A strict-correlation bound on the ground state of three electrons hopping on 6 sites of a triangular lattice

A finite lattice model has three spin-½ electrons, at most two per site. Along two unit vectors at 60°, the sites are A (1,0), B (1,1), C (2,1), D (0,2), E (1,2), F (0,3):

  A
   B C
  D E
   F

The Coulomb pair energy 100/r is rounded to w = 100, 58, 50, 38 at squared distances r² = 1, 3, 4, 7. A pair on one site has w = 150. An attraction −w to each of B and E (−150 on the site itself) gives the rounded site energies v = A −150, B −250, C −200, D −200, E −250, F −158. With n_i counting the particles on site i, the Hamiltonian is Ĥ = T + Σ v_i n_i + W, where W is the total repulsion and T hops with amplitude −t = −50 along the bonds AB, BC, BD, BE, CE, DE, DF, EF. E₀ is its lowest eigenvalue.

Bounds are rounded outwards (lower ones down, upper ones up). Gaps come from the printed numbers.

The pair energies are
    A   B   C   D   E   F
A 150 100  58  58  50  38
B     150 100 100 100  58
C         150  58 100  50
D             150 100 100
E                 150 100
F                     150

Upper bounds. Without hopping, a best configuration (list of occupied sites) is ABE, with repulsion 100 + 50 + 100 = 250 and site energy −650, so E₀ ≤ −400. A trial vector from diagonalizing 90 states of least |S_z| gives E₀ ≤ −714.03, with ⟨n⟩ = A 0.34, B 0.78, C 0.33, D 0.42, E 0.71, F 0.43 (rounding makes them total 3.01). Gaps are relative to the 314.03 that hopping gains.

Lower bounds. For any potential u, Ĥ = (T + Σ (v_i + u_i) n_i) + (W − Σ u_i n_i). The first part describes free fermions, and is at least the sum of its lowest filled levels, which are rounded down here. The second is classical, and is at least its minimum over the 50 configurations.
1. Take u = 0. The filled levels sum to −2·377.04 − 239.01 = −993.09. The classical minimum is 146, at ACF. So E₀ ≥ −847.09 (gap 42%).
2. Take u = −v, which leaves bare hopping. The filled levels sum to −2·150.72 − 42.41 = −343.85. The classical minimum is 250 − 650 = −400, at ABE (tied with AEE, BBE, BCE, BCF, BDE, BEE and BEF). So E₀ ≥ −743.85 (gap 9.5%).
3. Take the mean field of the trial occupations, Σ_{j≠i} w_ij ⟨n_j⟩ + 75⟨n_i⟩, rounded and shifted: u = (0, 64, 40, 63, 67, 21). The filled levels sum to −2·318.81 − 197.49 = −835.11. The classical minimum is 174 − 103 = 71, at ACD. So E₀ ≥ −764.11 (gap 16%).
4. Maximize over u, which is Kohn–Sham theory with the strictly correlated functional, and round: u = (0, 92, 43, 53, 93, 11). The filled levels sum to −2·304.79 − 193.59 = −803.17. The classical minimum is 208 − 146 = 62, at ADE (tied with BCF, BDE and BEF). So E₀ ≥ −741.17 (gap 8.6%).

Before u is rounded, mixtures of the free ground states and of the classical minima share one density, A 0.29, B 0.71, C 0.37, D 0.49, E 0.63, F 0.51 (uncertified). The determinant of the filled levels is itself a trial state, with energy at most −708.2. The gap of 27.14 has two sources: the trial vector lies 4.63 above step 4's sum of levels and 22.51 above its classical minimum. Eight of the vector's likeliest configurations are
configuration | repulsion W | Σu | W − Σu above its minimum | probability
BEF | 100 + 58 + 100 = 258 | 196 | 0 | 0.089
BDE | 100 + 100 + 100 = 300 | 238 | 0 | 0.076
BCF | 100 + 58 + 50 = 208 | 146 | 0 | 0.054
BBF | 150 + 58 + 58 = 266 | 195 | 9 | 0.054
ADE | 58 + 50 + 100 = 208 | 146 | 0 | 0.052
ABE | 100 + 50 + 100 = 250 | 185 | 3 | 0.051
BEE | 100 + 100 + 150 = 350 | 278 | 10 | 0.050
AEE | 50 + 50 + 150 = 250 | 186 | 2 | 0.044

Changing the hopping, with u optimized anew and each gap relative to that hopping's gain:
t | E₀ ≥, with u = 0 | E₀ ≥, best u | E₀ ≤ | gap
2 | −606.8 | −413.41 | −408.85 | 52%
5 | −613.4 | −433.51 | −424.28 | 38%
20 | −673.2 | −535.24 | −514.97 | 18%
50 | −847.1 | −741.17 | −714.03 | 8.6%
200 | −1861.4 | −1771.94 | −1739.96 | 2.4%